Temple's inequality for the four-state quantum Potts model on an open chain of three sites

The bonds ⟨ij⟩ are 1–2, 2–3. Each site has one of four colours. A bond with equal colours has energy J, and each change of one site's colour has amplitude −h. Enclose the lowest eigenvalue E₀ for
  (a) J = −4; h = 1
  (b) J = −4; h = 3 on site 2 and 2 elsewhere
  (c) J = 3; h = 2

Bounds on energies and overlaps are rounded outwards (lower ones down, upper ones up). Percentages come from the rounded numbers as printed.

(a) No off-diagonal element is positive, so by Perron–Frobenius some ground state is nonnegative and has every symmetry. Up to the site permutation (1 3), and renaming the colours, the amplitudes (with their weights) are ψ₁ on AAA (4), ψ₂ on AAB (24), ψ₃ on ABA (12), ψ₄ on ABC (24). The weight w counts the configurations that share an amplitude. H is symmetric for the squared norm Σ wψ², and ⟨H⟩ = Σ wψ(Hψ)/Σ wψ². On the amplitudes, H acts as
  (Hψ)₁ = −8ψ₁ − 6ψ₂ − 3ψ₃
  (Hψ)₂ = −ψ₁ − 7ψ₂ − ψ₃ − 4ψ₄
  (Hψ)₃ = −ψ₁ − 2ψ₂ − 2ψ₃ − 4ψ₄
  (Hψ)₄ = −4ψ₂ − 2ψ₃ − 3ψ₄

Delete row and column 2. What is left maps (3, 1, 1) to (−27, −9, −5), so none of its levels is below the smallest entry-by-entry ratio of the second vector to the first (Barta). By interlacing, the second level of these equations is at least β = −9. Then ⟨(H − E₀)(H − β)⟩ ≥ 0 gives E₀ ≥ ⟨H⟩ − σ²/(β − ⟨H⟩), for a state of variance σ² with ⟨H⟩ < β (Temple), while E₀ ≤ ⟨H⟩.

ψ = (4, 2, 1, 1) has Hψ = (−47, −23, −14, −13), and
  ⟨ψ|ψ⟩ = 64 + 96 + 12 + 24 = 196
  ⟨ψ|Hψ⟩ = −752 − 1104 − 168 − 312 = −2336
  ⟨Hψ|Hψ⟩ = 8836 + 12696 + 2352 + 4056 = 27940
So ⟨H⟩ = −2336/196 = −584/49 ≤ −11.9183 and σ² = 27940/196 − (2336/196)² ≈ 0.5035. In terms of the three sums, Temple's bound is (β⟨ψ|Hψ⟩ − ⟨Hψ|Hψ⟩)/(β⟨ψ|ψ⟩ − ⟨ψ|Hψ⟩), so E₀ ≥ [−9·(−2336) − 27940]/[−9·196 + 2336] = −133/11 ≥ −12.0910.

ψ = (10, 5, 3, 3) has Hψ = (−119, −60, −38, −35), and
  ⟨ψ|ψ⟩ = 400 + 600 + 108 + 216 = 1324
  ⟨ψ|Hψ⟩ = −4760 − 7200 − 1368 − 2520 = −15848
  ⟨Hψ|Hψ⟩ = 56644 + 86400 + 17328 + 29400 = 189772
So ⟨H⟩ = −15848/1324 = −3962/331 ≤ −11.9697 and σ² = 189772/1324 − (15848/1324)² ≈ 0.0565. Then E₀ ≥ [−9·(−15848) − 189772]/[−9·1324 + 15848] ≥ −11.9889. This state's squared overlap with the ground state is at least (β − ⟨H⟩)/(β − E₀) (Eckart), and so by the lower bound at least 0.993.

Hence −11.9889 ≤ E₀ ≤ −11.9697, a gap of 0.48% of the trial energy's depth below the best unsymmetrized configuration (at −8). Numerically (uncertified) E₀ ≈ −11.9743, so the lower bound has 76% of the slack.

(b) Now
  (Hψ)₁ = −8ψ₁ − 12ψ₂ − 9ψ₃
  (Hψ)₂ = −2ψ₁ − 11ψ₂ − 2ψ₃ − 10ψ₄
  (Hψ)₃ = −3ψ₁ − 4ψ₂ − 6ψ₃ − 8ψ₄
  (Hψ)₄ = −10ψ₂ − 4ψ₃ − 7ψ₄

Delete row and column 2. What is left maps (3, 2, 1) to (−42, −29, −15), so β = −15.

ψ = (4, 3, 3, 3) has Hψ = (−95, −77, −66, −63), and
  ⟨ψ|ψ⟩ = 64 + 216 + 108 + 216 = 604
  ⟨ψ|Hψ⟩ = −1520 − 5544 − 2376 − 4536 = −13976
  ⟨Hψ|Hψ⟩ = 36100 + 142296 + 52272 + 95256 = 325924
So ⟨H⟩ = −13976/604 = −3494/151 ≤ −23.1390 and σ² = 325924/604 − (13976/604)² ≈ 4.1926. Then E₀ ≥ [−15·(−13976) − 325924]/[−15·604 + 13976] ≥ −23.6542.

ψ = (14, 11, 9, 9) has Hψ = (−325, −257, −212, −209), and
  ⟨ψ|ψ⟩ = 784 + 2904 + 972 + 1944 = 6604
  ⟨ψ|Hψ⟩ = −18200 − 67848 − 22896 − 45144 = −154088
  ⟨Hψ|Hψ⟩ = 422500 + 1585176 + 539328 + 1048344 = 3595348
So ⟨H⟩ = −154088/6604 ≤ −23.3325 and σ² = 3595348/6604 − (154088/6604)² ≈ 0.0130. Then E₀ ≥ [−15·(−154088) − 3595348]/[−15·6604 + 154088] ≥ −23.3341. This state's squared overlap with the ground state is at least 0.999.

Hence −23.3341 ≤ E₀ ≤ −23.3325, a gap of 0.010% of the trial energy's depth below the best unsymmetrized configuration (at −8). Numerically E₀ ≈ −23.33304, so the lower bound has 66% of the slack.

(c) Now
  (Hψ)₁ = 6ψ₁ − 12ψ₂ − 6ψ₃
  (Hψ)₂ = −2ψ₁ − 3ψ₂ − 2ψ₃ − 8ψ₄
  (Hψ)₃ = −2ψ₁ − 4ψ₂ − 4ψ₃ − 8ψ₄
  (Hψ)₄ = −8ψ₂ − 4ψ₃ − 6ψ₄

Delete row and column 4. What is left maps (3, 2, 3) to (−24, −18, −26), so β = −9.

ψ = (3, 3, 4, 4) has Hψ = (−42, −55, −66, −64), and
  ⟨ψ|ψ⟩ = 36 + 216 + 192 + 384 = 828
  ⟨ψ|Hψ⟩ = −504 − 3960 − 3168 − 6144 = −13776
  ⟨Hψ|Hψ⟩ = 7056 + 72600 + 52272 + 98304 = 230232
So ⟨H⟩ = −13776/828 = −1148/69 ≤ −16.6376 and σ² = 230232/828 − (13776/828)² ≈ 1.2455. Then E₀ ≥ [−9·(−13776) − 230232]/[−9·828 + 13776] = −8854/527 ≥ −16.8008.

ψ = (9, 11, 13, 13) has Hψ = (−156, −181, −218, −218), and
  ⟨ψ|ψ⟩ = 324 + 2904 + 2028 + 4056 = 9312
  ⟨ψ|Hψ⟩ = −5616 − 47784 − 34008 − 68016 = −155424
  ⟨Hψ|Hψ⟩ = 97344 + 786264 + 570288 + 1140576 = 2594472
So ⟨H⟩ = −155424/9312 = −1619/97 ≤ −16.6907 and σ² = 2594472/9312 − (155424/9312)² ≈ 0.0358. Then E₀ ≥ [−9·(−155424) − 2594472]/[−9·9312 + 155424] ≥ −16.6954. This state's squared overlap with the ground state is at least 0.999.

Hence −16.6954 ≤ E₀ ≤ −16.6907, a gap of 0.028% of the trial energy's depth below the best unsymmetrized configuration (at 0). Numerically E₀ ≈ −16.69231, so the lower bound has 66% of the slack.